Rydberg blockade on a 14-site patch of the triangular lattice, at detuning Δ = 4

14 atoms sit on a triangular grid of spacing 1 (dots are empty):
 .   1   2   .
   3   4   5
 6   7   8   9
  10  11  12
 .  13  14   .
A radius of 1.9 blockades 48 pairs. No such pair may be doubly excited. In units of half the Rabi frequency, H = −Σ σˣᵢ − Δk on the allowed configurations, where k counts excited atoms and Δ = 4. Bound the lowest energy E₀.

Bounds, including those on Hψ/ψ, ⟨k⟩ and the cliques' levels, are rounded outwards (lower ones down, upper ones up). Widths come from the printed bounds.

Keeping the blockade only inside the cliques {1,2,4,5}, {3,6,7,10}, {8,9}, {11,12,13,14} enlarges the space, which can only lower the energy. Each clique is then a superatom whose drive grows as √size, with lowest level −(4 + √(16 + 4×4))/2 > −4.829 and −(4 + √(16 + 4×2))/2 > −4.45, so E₀ ≥ −3×4.829 − 4.45 = −18.937.

Off-diagonal elements are ≤ 0, so E₀ ≥ min Hψ/ψ for any ψ > 0 (Barta). The N(k) configurations with k excitations leave at most F(k) atoms free to be excited. Take ψ = 1.35ᵏ. Then Hψ/ψ (last column) is lowest for an excited set that leaves the most free:
k | N | such a set | its free atoms | F | −k/1.35 − 4k − 1.35F ≥
0 | 1 | {} | {1…14} | 14 | −18.9
1 | 14 | {1} | {6,8…14} | 8 | −15.55
2 | 43 | {1,6} | {8,9,12,13,14} | 5 | −16.24
3 | 32 | {1,6,9} | {13,14} | 2 | −16.93
4 | 6 | {1,6,8,13} | {} | 0 | −18.97
So this ψ gives E₀ ≥ −18.97. From above, ψ = 5.1ᵏ weights the rows by N×26.01ᵏ, mostly k = 3 (16.9%) and k = 4 (82.3%). The unrounded weights give ⟨k⟩ ≥ 3.813, so E₀ ≤ −(4 + 2/5.1)⟨k⟩ ≤ −16.74.

Now let ψ be any function of k. Barta gives E₀ ≥ −17.92 if every ratio r(k) = ψ(k+1)/ψ(k) has F(k)r(k) ≤ 17.92 − 4k − k/r(k−1). Rounding each down:
  r(0) = 17.92/14 → 1.28
  r(1) = (17.92 − 4 − 1/1.28)/8 → 1.642
  r(2) = (17.92 − 8 − 2/1.642)/5 → 1.74
  r(3) = (17.92 − 12 − 3/1.74)/2 → 2.097
and finally 17.92 − 16 − 4/2.097 ≈ 0.013 ≥ 0. This is a tridiagonal eigenproblem with squared off-diagonals (k+1)F(k) = 14, 16, 15, 8. Rayleigh's upper bound replaces F(k) by its mean (k+1)N(k+1)/N(k), giving 14, 2²×43/14 ≈ 12.3, 3²×32/43 ≈ 6.70, 4²×6/32 ≈ 3.00.

Or each excited atom brings its own factor:
atoms | neighbours | factor | true occupation ≈
1, 2, 13, 14 | 1: {2,3,4,5,7} | 1.9 | 0.46
6, 9 | 6: {3,4,7,10,11} | 1.9 | 0.88
3, 5, 10, 12 | 3: {1,2,4,6,7,8,10} | 0.49 | 0.0003
4, 11 | 4: {1,2,3,5…9,11} | 0.49 | <0.0001
7, 8 | 7: {1,3,4,5,6,8,10,11,12,13} | 1.9 | 0.05
Of the 96 configurations, none is worse than the first of these three:
  none excited, all free: −8×1.9 − 6×0.49 ≥ −18.140
  {3,5,11} excited, none free: −12 − 3/0.49 ≥ −18.123
  {1,6,8,13} excited, none free: −16 − 4/1.9 ≥ −18.106
So E₀ ≥ −18.140, against −18.97 with one factor.

Barta's and Rayleigh's bounds, each optimized separately, with parameters counted after symmetry and widths relative to the 1.4343 that driving provably gains below −16:
  ψ(k), from the two tridiagonal eigenvalues (4 parameters): [−17.9113, −16.7686], 80%
  a factor per excited atom (5 parameters): [−18.1103, −17.4088], 49%
  × a function of k (8 parameters): [−17.8054, −17.4091], 28%
  × a factor per free atom (13 parameters): [−17.4976, −17.4318], 4.6%
  × pair factors at distance 2 in the blockade graph (24 parameters): [−17.4498, −17.4338], 1.1%
  eigenvector (all 96 configurations): [−17.4344, −17.4343]

Eigenvectors also give E₀ ≥ −16.5156 at Δ = 3.75 and −18.3611 at 4.25. By concavity in Δ, the ground state's ⟨k⟩ lies between 4(17.4343 − 16.5156) = 3.6748 and 4(18.3611 − 17.4343) = 3.7072. So a measurement finds one of the 6 maximum independent sets with probability ≥ ⟨k⟩ − 3 ≥ 0.6748 (numerically 0.73).